BC₄²⁸⁺ as a regular pentagon, lowest π state: a lower bound from the local energy of a combination of Slater functions

An electron moves around these fixed nuclei, with positions (x, y, z) in bohr:
  1: charge 5 at (1.67, 0, 0)
  2: charge 6 at (0.61, 1.46, 0)
  3: charge 6 at (−1.1, 0.9, 0)
  4: charge 6 at (−1.1, −0.9, 0)
  5: charge 6 at (0.61, −1.46, 0)
E is the lowest level that is odd in z. In atomic units, without the constant repulsion between the nuclei, H = −∇²/2 + V, where V is the sum over the nuclei of −(charge)/(distance from the nucleus). The lowest such state is χ = z times a positive function, as it has no nodes beyond those that its symmetry forces. Since ∇²χ = 0, ∇²(χf) = χΔf, where Δf = ∇²f + 2∇χ·∇f/χ.
A variational calculation with many Gaussians gives E ≈ −15.49 (computed). The task is to prove a lower bound without a basis set.

Terms that are alike share a coefficient, and are written as sums:
  Σ is over all the nuclei
  Σ_A is over nucleus 1
  Σ_B is over nuclei 2 and 5
  Σ_K is over the pairs (1, 2) and (1, 5), 1.8 apart
  Σ_L is over the pairs (2, 3) and (5, 4), 1.8 apart
  Σ_M is over the pair (3, 4), 1.8 apart
Inside a sum, a is the electron's distance from the first nucleus and b from the second. So |∇a| = 1 and Δa = 4/a, and c = ∇a·∇b is the cosine of the angle between the directions to the two nuclei. Also r² = x² + y² + z².

For a positive function P, which may have cusps but no kink across a surface, the local energy of φ = χP is
  W = Hφ/φ = V − ΔP/(2P).
For any state ψ of this symmetry, integration by parts gives ⟨ψ|H − W|ψ⟩ = ∫|∇ψ − ψ∇φ/φ|²/2 ≥ 0, so E ≥ inf W (Barta's inequality). If P is a linear combination of fixed functions, W ≥ a given bound is one linear constraint on the coefficients for each point, so the best bound comes from linear programs, and needs no integrals. Only a few constraints are active. Adding a multiple of f to P changes W at the rate ((V − W)f − Δf/2)/P. The sum of these rates, weighted by the active constraints' Lagrange multipliers, is the rate at which the best bound starts to change, so it gives the coefficient's sign. The exception is an f that outgrows P far away, as a negative coefficient would then make P negative. Limits are for ε → 0⁺. Where W diverges, the constraint is that its leading coefficient is not negative, and the rates are those of that coefficient. The rates use the printed coefficients. Multipliers and optimized values are only computed. The multipliers add up to 1, apart from those where W diverges, and negligible ones are left out. “Proved” means that P > 0 and W ≥ the bound were verified for all configurations by interval arithmetic on boxes, with 1/r as a coordinate far away, and with each pole bounded through its coefficient. Proved bounds are rounded down, and the gaps and their percentages come from the bounds and E as printed.

Far away, W tends to −k²/2 if P falls off as exp(−kr), so the bound can only approach E if k ≤ √(−2E) ≈ 5.57. Start with equal orbitals on all the nuclei, P = Σ(exp(−5.1a)). At a nucleus, W has a pole with coefficient 10.2/P minus the charge. For one nucleus of each kind:
  nucleus 1: P ≈ 1.000, coefficient 5.200
  nucleus 2: P ≈ 1.000, coefficient 4.200
  nucleus 3: P ≈ 1.000, coefficient 4.200
No pole is negative, and E ≥ −25.3 is proved, which leaves a gap of 9.8 to the computed E. W is lowest at (0.1, 0, 0), 1.5 from nuclei 2, 3, 4 and 5, which is constraint (1).

Each new term comes from a scan of simple ones, with exponents and constants sized from the variational calculation. Every candidate in turn is added, with all the coefficients roughly optimized, and is set aside if that fails or makes them very large. One of the rest is picked by how close its bound comes to the computed E, with a penalty for a long formula. The other candidates shown are sampled afterwards, favouring those that gain, but leaving out any that beat it or nearly tie. Pairs of the candidates shown are tried too, though some may be skipped. A pair is kept only if it looks clearly better than those tried that include the term picked and have no tiny coefficient. These tries are reported only when they are adopted.

Round 1. About 100 candidates are tried for a term βf, including these:
  f = exp(−5.1√(2 + r²)), Δf = (26.01r²/(2 + r²) + 5.1r²/((2 + r²)√(2 + r²)) − 25.5/√(2 + r²)) exp(−5.1√(2 + r²)).
  f = Σ_L(b exp(−5.1a)), Δf = Σ_L((4/b − 20.4b/a + 26.01b − 10.2c) exp(−5.1a)). It outgrows P far away, so β ≥ 0.
  f = Σ_M(exp(−2.55a − 2.55b)/(a + b)), Δf = Σ_M((−10.2/(a(a + b)) − 10.2/(b(a + b)) + 13.005(1 + c)/(a + b) − 4/(a(a + b)²) − 4/(b(a + b)²) + 10.2(1 + c)/(a + b)² + 4(1 + c)/(a + b)³) exp(−2.55a − 2.55b)).
  f = Σ_A(a² exp(−5.1a)), Δf = Σ_A((10 − 40.8a + 26.01a²) exp(−5.1a)). It outgrows P far away, so β ≥ 0.
  f = Σ_L(ab exp(−2.55a − 2.55b)), Δf = Σ_L((4a/b + 4b/a − 5.1a(3 + c) − 5.1b(3 + c) + 2c + 13.005ab(1 + c)) exp(−2.55a − 2.55b)). It outgrows P far away, so β ≥ 0.
With all the coefficients optimized again:
  f | rate at (1) | best β | bound
  exp(−5.1√(2 + r²)) | 5.4 | 1600 | −20.7
  Σ_L(b exp(−5.1a)) | 0.033 | no gain (meaning under about 1% of what is left to gain)
  Σ_M(exp(−2.55a − 2.55b)/(a + b)) | 0.25 | 62 | −24.5
  Σ_A(a² exp(−5.1a)) | 1.7 | 13 | −24.0
  Σ_L(ab exp(−2.55a − 2.55b)) | 6.8 | 46 | −21.0
Keep exp(−5.1√(2 + r²)), so that P = Σ(exp(−5.1a)) + β exp(−5.1√(2 + r²)).
With β = 1000, E ≥ −20.8 is proved, which leaves a gap of 5.3.

Round 2. About 100 candidates are tried for a term γf, including these:
  f = Σ_M((a + b)² exp(−2.55a − 2.55b)), Δf = Σ_M((8(a + b)/a − 10.2(a + b)²/a + 8(a + b)/b − 10.2(a + b)²/b + 4(1 + c) − 20.4(1 + c)(a + b) + 13.005(1 + c)(a + b)²) exp(−2.55a − 2.55b)). It outgrows P far away, so γ ≥ 0.
  f = Σ_B(a exp(−5.1a)), Δf = Σ_B((4/a − 30.6 + 26.01a) exp(−5.1a)). It outgrows P far away, so γ ≥ 0.
  f = Σ_B(a exp(−10a)), Δf = Σ_B((4/a − 60 + 100a) exp(−10a)).
  f = r² exp(−5.1√(2 + r²)), Δf = (10 + 26.01r⁴/(2 + r²) + 5.1r⁴/((2 + r²)√(2 + r²)) − 45.9r²/√(2 + r²)) exp(−5.1√(2 + r²)). It outgrows P far away, so γ ≥ 0.
  f = Σ_M((a − b)² exp(−2.55a − 2.55b)), Δf = Σ_M((8(a − b)/a − 10.2(a − b)²/a − 8(a − b)/b − 10.2(a − b)²/b + 4(1 − c) + 13.005(1 + c)(a − b)²) exp(−2.55a − 2.55b)).
  f = Σ_A(a exp(−5.1a)), Δf = Σ_A((4/a − 30.6 + 26.01a) exp(−5.1a)). It outgrows P far away, so γ ≥ 0.
  f = Σ_K(a exp(−5.1b)), Δf = Σ_K((4/a − 20.4a/b + 26.01a − 10.2c) exp(−5.1b)). It outgrows P far away, so γ ≥ 0.
With all the coefficients optimized again:
  f | best γ | bound
  Σ_M((a + b)² exp(−2.55a − 2.55b)) | no gain
  Σ_B(a exp(−5.1a)) | 1.6 | −20.5
  Σ_B(a exp(−10a)) | −5.3 | −20.6
  r² exp(−5.1√(2 + r²)) | 500 | −19.4
  Σ_M((a − b)² exp(−2.55a − 2.55b)) | no gain
  Σ_A(a exp(−5.1a)) | 0.24 | −20.7
  Σ_K(a exp(−5.1b)) | no gain
Keep r² exp(−5.1√(2 + r²)), so that P = Σ(exp(−5.1a)) + β exp(−5.1√(2 + r²)) + γr² exp(−5.1√(2 + r²)).
With γ = 500 and β = 300, E ≥ −19.5 is proved, which leaves a gap of 4.0.

Round 3. So far k = 5.1. Try other values in P = Σ(exp(−ka)) + β exp(−k√(2 + r²)) + γr² exp(−k√(2 + r²)), optimizing the coefficients for each:
  k = 4: −18.8
  k = 4.4: −18.9
  k = 4.8: −19.1
  k = 5.1: −19.4
  k = 5.2: −19.5
  k = 5.5: −19.8
Keep k = 4, so that P = Σ(exp(−4a)) + β exp(−4√(2 + r²)) + γr² exp(−4√(2 + r²)).
With γ = 50 and β = 60, E ≥ −18.9 is proved, which leaves a gap of 3.4.
At the optimum, the active constraints are:
  (1) (−0.19, 1.14, 0), 0.86 from nucleus 2: multiplier 0.66
  (2) (−0.72, 0.45, 0), 0.59 from nucleus 3: multiplier 0.34

Round 4. About 100 candidates are tried for a term δf, including these:
  f = Σ_B(a exp(−4a)), Δf = Σ_B((4/a − 24 + 16a) exp(−4a)).
  f = Σ_L(exp(−4a − 2b)), Δf = Σ_L((−16/a − 8/b + 20 + 16c) exp(−4a − 2b)).
  f = Σ_M((a + b) exp(−2a − 2b)), Δf = Σ_M((4/a + 4/b − 24 − 8a/b − 8b/a + 8a + 8b − 8c + 8ac + 8bc) exp(−2a − 2b)).
  f = Σ_L((a − b) exp(−4a)), Δf = Σ_L((4/a − 4/b − 24 + 16b/a + 16a − 16b + 8c) exp(−4a)).
  f = Σ_K((a + b)² exp(−2a − 2b)), Δf = Σ_K((8(a + b)/a − 8(a + b)²/a + 8(a + b)/b − 8(a + b)²/b + 4(1 + c) − 16(1 + c)(a + b) + 8(1 + c)(a + b)²) exp(−2a − 2b)).
  f = z² exp(−4√(2 + r²))/(2 + r²), Δf = (6/(2 + r²) − 36z²/((2 + r²)√(2 + r²)) − 18z²/(2 + r²)² + 16r²z²/(2 + r²)² + 20r²z²/((2 + r²)²√(2 + r²)) + 8r²z²/(2 + r²)³) exp(−4√(2 + r²)).
With all the coefficients optimized again:
  f | rates at (1), (2) | weighted sum | best δ | bound
  Σ_B(a exp(−4a)) | 0.30, −0.055 | 0.18 | no gain
  Σ_L(exp(−4a − 2b)) | 0.34, −0.0034 | 0.22 | 0.52 | −18.8
  Σ_M((a + b) exp(−2a − 2b)) | −0.041, 0.40 | 0.11 | no gain
  Σ_L((a − b) exp(−4a)) | 1.8, −0.0089 | 1.2 | 0.13 | −18.8
  Σ_K((a + b)² exp(−2a − 2b)) | −0.011, −0.13 | −0.051 | no gain
  z² exp(−4√(2 + r²))/(2 + r²) | −0.0043, −0.0065 | −0.0050 | −230 | −18.1
Keep z² exp(−4√(2 + r²))/(2 + r²), so that P = Σ(exp(−4a)) + β exp(−4√(2 + r²)) + γr² exp(−4√(2 + r²)) + δz² exp(−4√(2 + r²))/(2 + r²).
With δ = −200, γ = 50 and β = 60, E ≥ −18.2 is proved, which leaves a gap of 2.7.
The search went further, but those steps are left out, as each gained little or was not proved.

In all, P = Σ(exp(−4a)) + 60 exp(−4√(2 + r²)) + 50r² exp(−4√(2 + r²)) − 200z² exp(−4√(2 + r²))/(2 + r²)
gives E ≥ −18.2. The gap is 17% of the binding energy, −E.